Which cubic operators a lower bound can do without

Example 1: tetraphosphorus, in the valence orbitals of 6-31G

Tetraphosphorus (P₄, SMILES P12P3P1P23, with its heavy atoms numbered from the left). Its nuclei are fixed at these points, in Å:
P1 −0.772 0.772 −0.772
P2 0.772 0.772 0.772
P3 0.772 −0.772 −0.772
P4 −0.772 −0.772 0.772
We keep 20 electrons in 16 localized RHF/6-31G valence orbitals, freeze 40 core electrons and leave out everything beyond the span of the intrinsic atomic orbitals (built on a minimal ANO-RCC basis). Filled in Hartree–Fock: 1 = s(P1), 2 = σ(P1–P2), 3 = σ(P1–P3), 4 = σ(P1–P4), 5 = s(P2), 6 = σ(P2–P3), 7 = σ(P2–P4), 8 = s(P3), 9 = σ(P3–P4), 10 = s(P4). Empty: 11 = σ*(P1–P2), 12 = σ*(P1–P3), 13 = σ*(P1–P4), 14 = σ*(P2–P3), 15 = σ*(P2–P4), 16 = σ*(P3–P4).

H is the Hamiltonian in these orbitals, defined by its integrals rounded to doubles, and E₀ is its lowest singlet energy, in this finite basis and not the continuum. Energies are in millihartree, measured from the Hartree–Fock energy, rounded to −1362.66443 hartree. Hartree–Fock means the solution that our iterations reach, which need not be the lowest. Bounds are proved, rounding errors included, and other numbers are only computed. The bounds are rounded outwards, and the windows between them come from the printed numbers. A solve can stop short of its optimum, usually by under 0.1 millihartree, so two solves of the same program can differ slightly.

A lower bound L comes from a semidefinite program that writes H − L as a sum of squares, plus terms that vanish at this electron number and spin. The P, Q and G conditions supply the squares O†O in which O is a sum of terms a_p a_q (P), of terms a†_p a†_q (Q), or of terms a†_p a_q and a constant (G). The T2′ condition supplies (C + u)†(C + u) + (C + v)(C + v)†, whose three-body parts cancel. Here C is a sum of cubic terms a†_p a_q a_r, and u and v are sums of single annihilators. We use the doublet part of T2′, in which C has spin ½ and is a sum of terms E_pq a_r, where E_pq = a†_p↑ a_q↑ + a†_p↓ a_q↓. The dual program minimizes the energy over one- and two-electron density matrices that give the vanishing terms a zero mean and no allowed square a negative one. No real state need have these relaxed density matrices. A square's mean is a quadratic form in its coefficients, so each condition says that this form's matrix has no negative eigenvalue. To write it, we normal-order the terms with respect to Hartree–Fock, and count distinct products of spin-orbital operators as orthonormal.

An upper bound comes from a trial state, for which we try two or more choices of orbitals and starting point, suggested by a rough solve with T2′, and keep the most promising. Apart from the bound, we compute the state's second-order perturbation correction, from a random sample of its terms if there are too many to sum.

A selected-CI trial state of about 1 million determinants in localized orbitals gives E₀ ≤ −175.4, and second-order perturbation theory would lower its energy by 0.14. P, Q and G give E₀ ≥ −218.8, so the window between the bounds is 43.4 wide.

The whole T2′ matrix has rows for 16³ = 4096 index triples pqr. It gives E₀ ≥ −178.1, a window of 2.7. We now shrink it. Each round tries removing each of several sets of triples, solves again, and keeps the removal that loses least per triple. We stop after 11 rounds, or sooner if we have lost 40% of the whole matrix's gain or have fewer than four candidates.

We sort the orbitals into classes: n = 1, 5, 8, 10 (filled, on one atom); f = 2–4, 6, 7, 9 (other filled); e = 11–16 (empty). A pattern such as e†ne stands for the terms a†_p a_q a_r with p in e, one of q and r in n and the other in e, and ∗ is any orbital.

Two measures of a set come from the present certificate, before any new solve. Its weight is its share of the squared coefficients of all the cubic terms. Its deletion cost is the mean that the squares would have at the relaxed density matrices, where they now vanish, if we just deleted those terms.

We consider the patterns with at most one ∗. A round's candidates are those that hold between 5% and 60% of the remaining triples, counting as one any that would remove the same triples. We measure them all, or a random 50 if there are more. If there are more than eight, we try the five with the lowest ratio of deletion cost to (triples removed)^1.5, and three others at random.

Round 1, with 4096 triples. We try 8 of the 26 candidates.
set | triples | weight | deletion cost
n†fe | 288 | 5.6% | 1.4
n†f∗ | 624 | 18% | 3.5
f†f∗ | 936 | 24% | 10.6
e†fe | 432 | 5.1% | 3.2
e†ee | 216 | 9.4% | 5.5
∗†nn | 256 | 7.2% | 8.0
∗†fe | 1152 | 23% | 10.7
∗†ee | 576 | 15% | 79.4
Losses (here and below, from the unrounded bounds), smallest first: n†fe 0.80, e†fe 0.95, e†ee 1.3, ∗†nn 1.5, n†f∗ 1.9, ∗†ee 4.8, f†f∗ 4.9, ∗†fe 5.7.
We remove e†fe, which leaves E₀ ≥ −179.1, a window of 3.7.

Round 2, with 3664 triples. We try 8 of the 27 candidates.
set | triples | weight | deletion cost
n†nf | 192 | 8.2% | 1.3
n†fe | 288 | 4.9% | 1.5
n†f∗ | 624 | 14% | 3.0
f†ff | 216 | 0.7% | 0.25
f†f∗ | 936 | 31% | 15.9
e†nf | 288 | 1.0% | 15.3
e†n∗ | 672 | 7.2% | 27.4
e†ee | 216 | 11% | 7.4
Losses, smallest first: f†ff 0.27, n†nf 0.50, n†fe 1.0, e†nf 1.5, n†f∗ 2.0, e†ee 3.8, e†n∗ 4.2, f†f∗ 7.3.
We remove f†ff, which leaves E₀ ≥ −179.4, a window of 4.0.

Round 3, with 3448 triples. We try 8 of the 26 candidates.
set | triples | weight | deletion cost
n†nf | 192 | 7.7% | 1.3
n†n∗ | 448 | 30% | 5.9
n†fe | 288 | 4.8% | 1.6
n†f∗ | 624 | 13% | 3.0
n†e∗ | 624 | 23% | 22.0
f†ne | 288 | 6.9% | 5.9
f†n∗ | 672 | 17% | 11.0
e†ne | 288 | 5.7% | 4.6
Losses, smallest first: n†nf 0.51, e†ne 0.92, f†ne 0.93, n†fe 1.0, f†n∗ 1.9, n†f∗ 2.0, n†n∗ 2.9, n†e∗ 6.0.
We remove n†nf, which leaves E₀ ≥ −179.9, a window of 4.5.

Round 4, with 3256 triples. We try 8 of the 25 candidates.
set | triples | weight | deletion cost
n†fe | 288 | 7.1% | 2.2
n†f∗ | 432 | 7.6% | 2.4
f†nf | 288 | 5.6% | 3.1
f†n∗ | 672 | 16% | 11.7
f†e∗ | 936 | 38% | 75.0
e†ne | 288 | 5.8% | 4.6
∗†ne | 768 | 36% | 18.8
∗†ee | 576 | 16% | 78.8
Losses, smallest first: e†ne 0.94, f†nf 0.95, n†fe 1.3, n†f∗ 1.5, f†n∗ 2.1, ∗†ne 5.8, ∗†ee 11.1, f†e∗ 14.6.
We remove f†n∗, which leaves E₀ ≥ −182.0, a window of 6.6.

Round 5, with 2584 triples. We try 8 of the 22 candidates.
set | triples | weight | deletion cost
n†ff | 144 | 1.0% | 0.30
n†fe | 288 | 13% | 3.2
n†f∗ | 432 | 14% | 3.5
n†ee | 144 | 0.9% | 15.3
e†nf | 288 | 0.3% | 6.1
e†ne | 288 | 1.6% | 0.98
e†n∗ | 672 | 2.2% | 11.9
∗†fe | 720 | 42% | 19.8
Losses, smallest first: n†ff 0.61, e†ne 1.0, e†nf 2.1, n†fe 3.1, n†f∗ 3.9, n†ee 5.5, e†n∗ 5.9, ∗†fe 10.6.
We remove e†ne, which leaves E₀ ≥ −183.0, a window of 7.6.

Round 6, with 2296 triples. We try 8 of the 19 candidates.
set | triples | weight | deletion cost
n†ff | 144 | 1.0% | 0.43
n†fe | 288 | 14% | 3.4
n†f∗ | 432 | 15% | 3.6
e†nf | 288 | 0.4% | 7.0
e†n∗ | 384 | 0.7% | 11.9
e†ff | 216 | 1.0% | 17.6
∗†ff | 360 | 2.0% | 17.7
∗†fe | 720 | 42% | 20.5
Losses, smallest first: n†ff 0.62, e†ff 1.9, ∗†ff 2.9, e†nf 3.2, n†fe 3.6, n†f∗ 4.2, e†n∗ 4.9, ∗†fe 10.9.
We remove n†ff, which leaves E₀ ≥ −183.6, a window of 8.2.

Round 7, with 2152 triples. We try 8 of the 16 candidates.
set | triples | weight | deletion cost
n†n∗ | 256 | 34% | 9.9
n†fe | 288 | 18% | 3.8
n†e∗ | 624 | 51% | 24.9
f†fe | 432 | 26% | 15.3
e†nf | 288 | 0.4% | 7.1
e†n∗ | 384 | 0.7% | 12.2
∗†nn | 160 | 1.9% | 5.6
∗†fe | 720 | 44% | 17.2
Losses, smallest first: e†nf 3.4, n†fe 3.6, ∗†nn 3.7, n†n∗ 4.4, e†n∗ 5.2, f†fe 7.5, ∗†fe 11.1, n†e∗ 12.1.
We remove e†nf, which leaves E₀ ≥ −187.1, a window of 11.7.

Round 8, with 1864 triples. We try 8 of the 14 candidates.
set | triples | weight | deletion cost
n†ne | 192 | 33% | 12.4
n†fe | 288 | 13% | 3.9
n†ee | 144 | 0.8% | 17.5
n†e∗ | 624 | 47% | 31.8
e†nn | 96 | 0.2% | 3.4
e†ff | 216 | 0.2% | 4.4
∗†nn | 160 | 1.2% | 3.8
∗†fe | 720 | 42% | 22.0
Losses, smallest first: e†ff 1.3, e†nn 1.7, ∗†nn 2.9, n†ne 3.7, n†fe 3.8, ∗†fe 10.2, n†ee 10.6, n†e∗ 18.2.
We remove e†ff, which leaves E₀ ≥ −188.4, a window of 13.0.

Round 9, with 1648 triples. We try 8 of the 13 candidates.
set | triples | weight | deletion cost
n†ne | 192 | 32% | 10.7
n†n∗ | 256 | 33% | 11.2
n†fe | 288 | 12% | 3.3
n†e∗ | 624 | 45% | 30.4
f†fe | 432 | 31% | 20.3
∗†nn | 160 | 1.3% | 3.7
∗†fe | 720 | 43% | 22.1
∗†ee | 576 | 24% | 91.5
Losses, smallest first: ∗†nn 2.8, n†fe 3.3, n†ne 3.4, n†n∗ 4.6, f†fe 7.2, ∗†fe 10.0, n†e∗ 18.2, ∗†ee 20.7.
We remove n†fe, which leaves E₀ ≥ −191.7, a window of 16.3.

Round 10, with 1360 triples. We try 8 of the 11 candidates.
set | triples | weight | deletion cost
n†ne | 192 | 33% | 7.9
n†n∗ | 256 | 37% | 8.9
n†ee | 144 | 1.3% | 15.4
f†fe | 432 | 37% | 18.8
f†ee | 216 | 4.6% | 57.0
e†nn | 96 | 0.2% | 2.6
e†ee | 216 | 20% | 10.3
∗†nn | 160 | 4.1% | 3.7
Losses, smallest first: e†nn 1.6, ∗†nn 2.8, n†ne 3.5, n†n∗ 5.3, e†ee 5.7, f†fe 6.7, n†ee 11.5, f†ee 16.6.
We remove f†fe, which leaves E₀ ≥ −198.4, a window of 23.0.

Of the 40.7 that the whole matrix gains over P, Q and G, 89% of the triples keep 98%, 63% of the triples keep 90% and 23% of the triples keep 50%.

Example 2: diphosphene with its P1–P2 bond stretched to 2.75 Å, in 6-31G*

The definitions and methods carry over from above, with every symbol now referring to this example.

Diphosphene (H₂P₂, SMILES P=P, with its heavy atoms numbered from the left), with its P1–P2 bond stretched from 2.02 to 2.75 Å. Its nuclei are fixed at these points, in Å:
P1 0.146 −1.367 0
P2 −0.146 1.367 0
H3 −1.232 −1.633 0
H4 1.232 1.633 0
We keep 12 electrons in 30 localized RHF/6-31G* orbitals, and freeze 20 core electrons. Filled in Hartree–Fock: 1 = s(P1), 2 = σ(P1–P2), 3 = πz(P1–P2), 4 = σ(P1–H3), 5 = s(P2), 6 = σ(P2–H4). Empty: 7 = σ*(P1–P2), 8 = πz*(P1–P2), 9 = σ*(P1–H3), 10 = σ*(P2–H4). Outer (empty, and beyond the valence shells): 11–19 = s, px, py, pz, dxy, dyz, dz², dxz, dx²−y² on P1; 20–28 = s, px, py, pz, dxy, dyz, dz², dxz, dx²−y² on P2; 29 = s on H3; 30 = s on H4.

Energies are in millihartree, measured from the Hartree–Fock energy, rounded to −682.44986 hartree.

A selected-CI trial state of about 500,000 determinants in localized orbitals gives E₀ ≤ −301.7, and second-order perturbation theory would lower its energy by 4.5. P, Q and G give E₀ ≥ −387.4, so the window between the bounds is 85.7 wide.

The whole T2′ matrix has rows for 30³ = 27000 index triples pqr. It gives E₀ ≥ −311.6, a window of 9.9. We now shrink it. Where two tries are the same up to symmetry, we may solve just one.

The sets are built from these groups of orbitals. A group's change in occupation is the sum of |occupation − Hartree–Fock occupation| over its orbitals.
group | orbitals | change in occupation in the trial state
s(P1) | 1 | 0.056
σ(P1–P2) | 2, 7 | 0.313
πz(P1–P2) | 3, 8 | 0.920
σ(P1–H3) | 4, 9 | 0.071
s(P2) | 5 | 0.056
σ(P2–H4) | 6, 10 | 0.071
outer(P) | 11–28 | 0.123
outer(H) | 29, 30 | 0.005

We consider the sets of triples with at least k indices in a union of up to k groups, for k = 1, 2 or 3.

Round 1, with 27000 triples. We try 8 of the 36 candidates.
set | triples | weight | deletion cost
(a) all three indices in outer(P) | 5832 | 15% | 3.8
(b) at least one index in outer(H) | 5048 | 14% | 6.6
(c) all three indices in outer(P) ∪ outer(H) | 8000 | 17% | 4.3
(d) all three indices in s(P1) ∪ outer(P) ∪ outer(H) | 9261 | 23% | 13.6
(e) all three indices in σ(P1–P2) ∪ σ(P2–H4) ∪ outer(P) | 10648 | 36% | 52.5
(f) all three indices in πz(P1–P2) ∪ σ(P2–H4) ∪ outer(P) | 10648 | 37% | 65.2
(g) all three indices in s(P2) ∪ outer(P) ∪ outer(H) | 9261 | 23% | 13.6
(h) all three indices in σ(P2–H4) ∪ outer(P) ∪ outer(H) | 10648 | 29% | 23.6
Losses (here and below, from the unrounded bounds), smallest first: (a) 1.1, (c) 1.2, (b) 4.6, (d) 7.6, (g) 7.6, (h) 8.9, (f) 22.2, (e) 25.1.
We remove (c), which leaves E₀ ≥ −312.8, a window of 11.1.

Round 2, with 19000 triples. We try 8 of the 47 candidates.
set | triples | weight | deletion cost
(a) at least two indices in outer(P) | 9720 | 54% | 21.8
(b) at least one index in outer(H) | 2880 | 13% | 6.8
(c) at least two indices in s(P1) ∪ outer(P) | 10996 | 59% | 44.6
(d) all three indices in πz(P1–P2) ∪ outer(P) | 2168 | 16% | 34.1
(e) at least two indices in s(P2) ∪ outer(P) | 10996 | 59% | 44.6
(f) all three indices in s(P1) ∪ πz(P1–P2) ∪ outer(P) | 3429 | 25% | 53.9
(g) all three indices in πz(P1–P2) ∪ s(P2) ∪ outer(P) | 3429 | 25% | 53.9
(h) all three indices in σ(P1–H3) ∪ σ(P2–H4) ∪ outer(P) | 4816 | 17% | 33.5
Losses, smallest first: (b) 4.6, (d) 8.3, (a) 14.4, (h) 14.5, (f) 20.1, (g) 20.1, (c) 31.7, (e) 31.7.
We remove (a), which leaves E₀ ≥ −327.2, a window of 25.5.

Round 3, with 9280 triples. We try 8 of the 52 candidates.
set | triples | weight | deletion cost
(a) at least one index in σ(P1–H3) | 3104 | 32% | 37.7
(b) at least one index in σ(P2–H4) | 3104 | 32% | 37.7
(c) at least one index in outer(H) | 2880 | 34% | 4.8
(d) at least two indices in s(P1) ∪ outer(H) | 532 | 12% | 13.3
(e) at least two indices in σ(P1–P2) ∪ s(P2) | 756 | 13% | 45.3
(f) at least two indices in σ(P2–H4) ∪ outer(P) | 2504 | 27% | 29.0
(g) at least two indices in outer(P) ∪ outer(H) | 2280 | 30% | 1.9
(h) all three indices in πz(P1–P2) ∪ σ(P2–H4) ∪ outer(P) | 928 | 14% | 36.5
Losses, smallest first: (g) 1.8, (c) 4.4, (d) 9.7, (h) 19.2, (f) 21.4, (a) 27.0, (b) 27.0, (e) 30.2.
We remove (g), which leaves E₀ ≥ −329.0, a window of 27.3.

Round 4, with 7000 triples. We try 8 of the 45 candidates.
set | triples | weight | deletion cost
(a) at least one index in σ(P1–H3) | 2648 | 31% | 36.8
(b) at least one index in σ(P2–H4) | 2648 | 31% | 36.8
(c) at least one index in outer(H) | 600 | 4.1% | 3.8
(d) at least two indices in σ(P1–P2) ∪ s(P2) | 756 | 19% | 45.2
(e) at least two indices in σ(P1–H3) ∪ s(P2) | 756 | 20% | 29.6
(f) at least two indices in σ(P1–H3) ∪ outer(P) | 2072 | 26% | 28.0
(g) at least two indices in σ(P2–H4) ∪ outer(P) | 2072 | 26% | 28.0
(h) at least two indices in σ(P2–H4) ∪ outer(H) | 536 | 16% | 17.4
Losses, smallest first: (c) 2.6, (h) 10.5, (e) 20.0, (f) 21.0, (g) 21.0, (a) 26.4, (b) 26.4, (d) 30.2.
We remove (c), which leaves E₀ ≥ −331.6, a window of 29.9.

Round 5, with 6400 triples. We try 8 of the 40 candidates.
set | triples | weight | deletion cost
(a) at least one index in σ(P1–P2) | 2432 | 35% | 68.0
(b) at least one index in σ(P1–H3) | 2432 | 30% | 32.5
(c) at least one index in σ(P2–H4) | 2432 | 30% | 32.5
(d) at least two indices in σ(P1–P2) ∪ outer(P) | 2048 | 27% | 46.5
(e) at least two indices in πz(P1–P2) ∪ outer(P) | 2048 | 25% | 53.7
(f) at least two indices in σ(P1–H3) ∪ σ(P2–H4) | 1216 | 30% | 27.3
(g) at least two indices in σ(P1–H3) ∪ outer(P) | 2048 | 26% | 24.1
(h) at least two indices in σ(P2–H4) ∪ outer(P) | 2048 | 26% | 24.1
Losses, smallest first: (f) 19.6, (g) 20.1, (h) 20.1, (b) 25.1, (c) 25.1, (d) 37.4, (e) 37.6, (a) 45.8.
We remove (g), which leaves E₀ ≥ −351.7, a window of 50.0.

Of the 75.8 that the whole matrix gains over P, Q and G, 70% of the triples keep 98% and 16% of the triples keep 47%.

Example 3: [CH₃CH₂···H···PH₂]⁻ with H1 2.38 Å from C2 and 1.39 Å from P (singlet), in the valence orbitals of 6-31G

The definitions and methods carry over from above, with every symbol now referring to this example.

The reacting complex [CH₃CH₂···H···PH₂]⁻, with H1 2.38 Å from C2 and 1.39 Å from P, in a straight line. Its nuclei are fixed at these points, in Å:
H1 0.047 −0.172 0.704
C2 −0.02 −0.719 −1.612
C3 0.012 0.543 −2.461
H4 −0.928 −1.286 −1.803
H5 0.834 −1.354 −1.838
H6 −0.842 1.178 −2.235
H7 −0.018 0.294 −3.519
H8 0.92 1.111 −2.27
P 0.086 0.147 2.056
H10 0.042 −1.188 2.429
H11 −1.294 0.268 2.124
We keep 22 electrons in 20 localized RHF/6-31G valence orbitals, freeze 14 core electrons and leave out everything beyond the span of the intrinsic atomic orbitals (built on a minimal ANO-RCC basis). Filled in Hartree–Fock: 1 = σ(H1–P), 2 = sp(C2), 3 = σ(C2–C3), 4 = σ(C2–H4), 5 = σ(C2–H5), 6 = σ(C3–H6), 7 = σ(C3–H7), 8 = σ(C3–H8), 9 = sp(P), 10 = σ(P–H10), 11 = σ(P–H11). Empty: 12 = σ*(H1–P), 13 = σ*(C2–C3), 14 = σ*(C2–H4), 15 = σ*(C2–H5), 16 = σ*(C3–H6), 17 = σ*(C3–H7), 18 = σ*(C3–H8), 19 = σ*(P–H10), 20 = σ*(P–H11).

Energies are in millihartree, measured from the Hartree–Fock energy, rounded to −420.88100 hartree.

A selected-CI trial state of about 1 million determinants in localized orbitals gives E₀ ≤ −174.9, and second-order perturbation theory would lower its energy by 0.07. P, Q and G give E₀ ≥ −227.9, so the window between the bounds is 53.0 wide.

The whole T2′ matrix has rows for 20³ = 8000 index triples pqr. It gives E₀ ≥ −176.0, a window of 1.1. We now shrink it.

We sort the orbitals into classes: n = 2, 9 (filled, on one atom); f = 1, 3–8, 10, 11 (other filled); e = 12–20 (empty). A pattern such as e†ne stands for the terms a†_p a_q a_r with p in e, one of q and r in n and the other in e, and ∗ is any orbital.

We consider the patterns with at most one ∗.

Round 1, with 8000 triples. We try 8 of the 19 candidates.
set | triples | weight | deletion cost
n†f∗ | 558 | 3.1% | 0.47
f†n∗ | 684 | 5.9% | 3.7
f†ff | 729 | 7.4% | 4.2
e†fe | 1458 | 10% | 6.2
e†e∗ | 2511 | 37% | 28.2
∗†ne | 720 | 12% | 5.9
∗†fe | 3240 | 47% | 31.3
∗†ee | 1620 | 24% | 94.2
Losses (here and below, from the unrounded bounds), smallest first: n†f∗ 0.23, f†n∗ 0.34, f†ff 0.35, e†fe 0.81, ∗†ne 0.89, ∗†ee 3.7, e†e∗ 6.0, ∗†fe 6.4.
We remove n†f∗, which leaves E₀ ≥ −176.2, a window of 1.3.

Round 2, with 7442 triples. We try 8 of the 17 candidates.
set | triples | weight | deletion cost
f†n∗ | 684 | 8.0% | 5.6
f†ff | 729 | 8.0% | 4.7
f†fe | 1458 | 34% | 25.2
f†f∗ | 2511 | 48% | 34.5
e†n∗ | 684 | 6.5% | 12.6
e†fe | 1458 | 11% | 7.3
e†e∗ | 2511 | 39% | 30.7
∗†fe | 2916 | 45% | 32.6
Losses, smallest first: f†ff 0.41, f†n∗ 0.85, e†fe 0.93, f†fe 1.3, e†n∗ 2.6, f†f∗ 6.0, e†e∗ 6.6, ∗†fe 6.7.
We remove f†ff, which leaves E₀ ≥ −176.6, a window of 1.7.

Round 3, with 6713 triples. We try 8 of the 15 candidates.
set | triples | weight | deletion cost
f†n∗ | 684 | 8.3% | 6.3
f†f∗ | 1782 | 50% | 37.6
e†n∗ | 684 | 6.7% | 12.3
e†fe | 1458 | 4.5% | 2.0
e†f∗ | 2511 | 5.3% | 36.9
e†e∗ | 2511 | 38% | 29.9
∗†fe | 2916 | 48% | 34.3
∗†ee | 1620 | 29% | 106
Losses, smallest first: e†fe 0.71, f†n∗ 0.99, e†n∗ 2.9, f†f∗ 5.6, e†f∗ 6.3, ∗†ee 6.5, e†e∗ 6.9, ∗†fe 8.6.
We remove e†fe, which leaves E₀ ≥ −177.3, a window of 2.4.

Round 4, with 5255 triples. We try 8 of the 17 candidates.
set | triples | weight | deletion cost
f†ne | 324 | 2.1% | 1.1
f†n∗ | 684 | 7.3% | 6.2
f†fe | 1458 | 51% | 44.0
f†f∗ | 1782 | 56% | 49.0
e†ne | 324 | 5.1% | 5.6
∗†nf | 648 | 5.2% | 9.3
∗†ne | 720 | 13% | 8.8
∗†ee | 1620 | 30% | 115
Losses, smallest first: f†ne 0.52, e†ne 0.55, f†n∗ 1.2, ∗†ne 2.2, ∗†nf 3.0, f†fe 7.9, f†f∗ 10.0, ∗†ee 10.1.
We remove f†ne, which leaves E₀ ≥ −177.9, a window of 3.0.

Round 5, with 4931 triples. We try 8 of the 16 candidates.
set | triples | weight | deletion cost
f†n∗ | 360 | 5.0% | 4.8
f†f∗ | 1782 | 57% | 49.8
e†nf | 324 | 0.1% | 4.4
e†n∗ | 684 | 5.1% | 11.9
e†ff | 729 | 0.5% | 21.8
e†ee | 729 | 29% | 27.2
e†e∗ | 1053 | 34% | 32.7
∗†nf | 648 | 5.0% | 9.1
Losses, smallest first: f†n∗ 0.69, e†nf 3.2, e†ff 4.3, ∗†nf 4.4, e†ee 4.7, e†n∗ 5.7, e†e∗ 6.7, f†f∗ 10.0.
We remove f†n∗, which leaves E₀ ≥ −178.6, a window of 3.7.

Round 6, with 4571 triples. We try 8 of the 13 candidates.
set | triples | weight | deletion cost
n†e∗ | 234 | 6.3% | 8.7
e†nf | 324 | 0.1% | 4.5
e†ne | 324 | 0.9% | 0.64
e†n∗ | 684 | 1.0% | 6.9
e†f∗ | 1053 | 0.6% | 28.1
e†ee | 729 | 32% | 29.5
∗†ne | 396 | 7.1% | 3.0
∗†ee | 1620 | 34% | 118
Losses, smallest first: e†ne 0.72, ∗†ne 1.6, e†nf 3.8, n†e∗ 4.7, e†ee 5.6, e†n∗ 5.7, e†f∗ 7.6, ∗†ee 11.7.
We remove e†ne, which leaves E₀ ≥ −179.3, a window of 4.4.

Round 7, with 4247 triples. We try 8 of the 10 candidates.
set | triples | weight | deletion cost
n†e∗ | 234 | 6.5% | 8.9
f†fe | 1458 | 58% | 49.5
f†e∗ | 2187 | 60% | 130
e†nf | 324 | 0.1% | 4.1
e†n∗ | 360 | 0.1% | 6.0
e†ff | 729 | 0.5% | 25.0
e†f∗ | 1053 | 0.6% | 29.0
∗†ee | 1620 | 35% | 117
Losses, smallest first: e†nf 3.8, e†ff 4.8, e†n∗ 5.0, n†e∗ 5.2, e†f∗ 8.2, f†fe 9.4, ∗†ee 11.9, f†e∗ 18.9.
We remove f†fe, which leaves E₀ ≥ −188.7, a window of 13.8.

Round 8, with 2789 triples. We try 8 of the 9 candidates.
set | triples | weight | deletion cost
n†ee | 162 | 1.5% | 5.3
n†e∗ | 234 | 20% | 6.3
f†ee | 729 | 17% | 60.9
e†nf | 324 | 1.3% | 4.5
e†n∗ | 360 | 1.7% | 6.3
e†f∗ | 1053 | 13% | 49.2
e†ee | 729 | 48% | 2.6
∗†ee | 1620 | 66% | 69.2
Losses, smallest first: n†ee 3.5, e†nf 4.0, e†n∗ 4.5, e†ee 4.6, n†e∗ 4.8, f†ee 9.5, e†f∗ 10.3, ∗†ee 12.4.
We remove e†ee, which leaves E₀ ≥ −193.3, a window of 18.4.

Round 9, with 2060 triples.
set | triples | weight | deletion cost
n†ee | 162 | 2.7% | 4.7
n†e∗ | 234 | 37% | 5.7
f†ee | 729 | 29% | 52.5
e†nf | 324 | 2.6% | 4.5
e†n∗ | 360 | 3.7% | 6.5
e†ff | 729 | 26% | 46.8
e†f∗ | 1053 | 29% | 51.5
∗†ee | 891 | 32% | 57.3
Losses, smallest first: n†ee 3.3, e†nf 4.5, e†n∗ 5.4, n†e∗ 6.1, f†ee 7.6, ∗†ee 7.7, e†ff 8.7, e†f∗ 8.8.
We remove e†f∗, which leaves E₀ ≥ −202.1, a window of 27.2.

Of the 51.9 that the whole matrix gains over P, Q and G, 66% of the triples keep 97%, 53% of the triples keep 94% and 13% of the triples keep 50%.

Example 4: phosphaethene with its H3–C–P–H5 dihedral at 55°, in 6-31+G

The definitions and methods carry over from above, with every symbol now referring to this example.

Phosphaethene (CH₃P, SMILES C=P), turned about its C–P bond so that the dihedral H3–C–P–H5 is 55° (from 0°). Its nuclei are fixed at these points, in Å:
C −0.017 0.029 1.07
P −0.033 −0.093 −0.588
H3 −0.426 0.856 1.625
H4 0.427 −0.759 1.658
H5 0.6 1.13 −0.876
We keep 12 electrons in 30 localized RHF/6-31+G orbitals, and freeze 12 core electrons. Filled in Hartree–Fock: 1 = σ(C–P), 2 = π(C–P), 3 = σ(C–H3), 4 = σ(C–H4), 5 = sp(P), 6 = σ(P–H5). Empty: 7 = σ*(C–P), 8 = π*(C–P), 9 = σ*(C–H3), 10 = σ*(C–H4), 11 = σ*(P–H5). Outer (empty, and beyond the valence shells): 12–19 = s, s′, px, py, pz, px′, py′, pz′ on C; 20–27 = s, s′, px, py, pz, px′, py′, pz′ on P; 28 = s on H3; 29 = s on H4; 30 = s on H5.

Energies are in millihartree, measured from the Hartree–Fock energy, rounded to −380.18315 hartree.

A selected-CI trial state of about 500,000 determinants in localized orbitals gives E₀ ≤ −195.8, and second-order perturbation theory would lower its energy by 2.2. P, Q and G give E₀ ≥ −255.7, so the window between the bounds is 59.9 wide.

The whole T2′ matrix has rows for 30³ = 27000 index triples pqr. It gives E₀ ≥ −199.8, a window of 4.0. We now shrink it.

The sets are built from these groups of orbitals. A group's change in occupation is the sum of |occupation − Hartree–Fock occupation| over its orbitals.
group | orbitals | change in occupation in the trial state
σ(C–P) | 1, 7 | 0.064
π(C–P) | 2, 8 | 0.358
C–H bonds | 3, 4, 9, 10 | 0.111
sp(P) | 5 | 0.032
σ(P–H5) | 6, 11 | 0.076
outer s | 12, 13, 20, 21, 28–30 | 0.018
outer p | 14–19, 22–27 | 0.033

We consider the sets of triples with at least k indices in a union of up to k groups, for k = 1, 2 or 3.

Round 1, with 27000 triples. We try 8 of the 48 candidates.
set | triples | weight | deletion cost
(a) at least one index in σ(P–H5) | 5048 | 18% | 34.5
(b) at least one index in outer s | 14833 | 44% | 21.0
(c) all three indices in outer p | 1728 | 3.9% | 0.17
(d) at least two indices in outer p | 9504 | 25% | 4.8
(e) all three indices in outer s ∪ outer p | 6859 | 12% | 0.52
(f) all three indices in σ(C–P) ∪ σ(P–H5) ∪ outer p | 4096 | 15% | 26.9
(g) all three indices in π(C–P) ∪ C–H bonds ∪ outer p | 5832 | 28% | 70.3
(h) all three indices in sp(P) ∪ outer s ∪ outer p | 8000 | 18% | 5.5
Losses (here and below, from the unrounded bounds), smallest first: (c) 0.08, (e) 0.23, (h) 2.0, (d) 2.5, (f) 9.6, (g) 18.7, (b) 18.8, (a) 21.8.
We remove (e), which leaves E₀ ≥ −200.0, a window of 4.2.

Round 2, with 20141 triples. We try 8 of the 50 candidates.
set | triples | weight | deletion cost
(a) at least one index in outer s | 9702 | 40% | 20.9
(b) at least two indices in outer p | 4752 | 20% | 4.1
(c) at least two indices in π(C–P) ∪ C–H bonds | 2808 | 26% | 94.3
(d) at least two indices in sp(P) ∪ outer p | 6064 | 27% | 16.0
(e) at least two indices in σ(P–H5) ∪ outer p | 7400 | 31% | 29.2
(f) at least two indices in outer s ∪ outer p | 11913 | 52% | 12.0
(g) all three indices in σ(C–P) ∪ outer s ∪ outer p | 2402 | 10% | 10.5
(h) all three indices in π(C–P) ∪ C–H bonds ∪ outer s | 1854 | 26% | 66.7
Losses, smallest first: (b) 2.4, (g) 4.9, (f) 7.3, (d) 10.0, (e) 14.0, (h) 17.0, (a) 18.8, (c) 33.0.
We remove (b), which leaves E₀ ≥ −202.3, a window of 6.5.

Round 3, with 15389 triples. We try 8 of the 41 candidates.
set | triples | weight | deletion cost
(a) at least one index in C–H bonds | 7696 | 47% | 64.8
(b) at least two indices in outer s | 1617 | 19% | 2.2
(c) at least two indices in σ(C–P) ∪ π(C–P) | 1312 | 12% | 54.2
(d) at least two indices in σ(C–P) ∪ outer s | 3725 | 30% | 19.1
(e) at least two indices in sp(P) ∪ outer s | 2629 | 28% | 12.2
(f) at least two indices in σ(P–H5) ∪ outer s | 3725 | 32% | 22.7
(g) at least two indices in outer s ∪ outer p | 7161 | 47% | 5.3
(h) all three indices in C–H bonds ∪ σ(P–H5) ∪ outer s | 1854 | 30% | 47.1
Losses, smallest first: (b) 1.5, (g) 5.0, (e) 7.2, (f) 10.8, (h) 13.6, (d) 13.7, (c) 25.2, (a) 35.9.
We remove (g), which leaves E₀ ≥ −207.3, a window of 11.5.

Round 4, with 8228 triples. We try 8 of the 43 candidates.
set | triples | weight | deletion cost
(a) at least one index in σ(C–P) | 2882 | 30% | 38.8
(b) at least one index in σ(P–H5) | 2882 | 25% | 28.5
(c) at least one index in outer s | 2541 | 21% | 14.3
(d) at least one index in outer p | 4356 | 30% | 24.1
(e) at least two indices in σ(C–P) ∪ outer p | 1640 | 18% | 20.7
(f) at least two indices in π(C–P) ∪ outer s | 1100 | 12% | 35.6
(g) at least two indices in C–H bonds ∪ outer p | 3328 | 43% | 46.7
(h) all three indices in σ(C–P) ∪ π(C–P) ∪ C–H bonds | 512 | 29% | 70.1
Losses, smallest first: (c) 14.0, (f) 15.7, (e) 16.9, (b) 21.9, (d) 23.6, (g) 24.9, (h) 27.3, (a) 33.4.
We remove (d), which leaves E₀ ≥ −230.9, a window of 35.1.

Of the 55.9 that the whole matrix gains over P, Q and G, 75% of the triples keep 100%, 57% of the triples keep 96% and 14% of the triples keep 44%.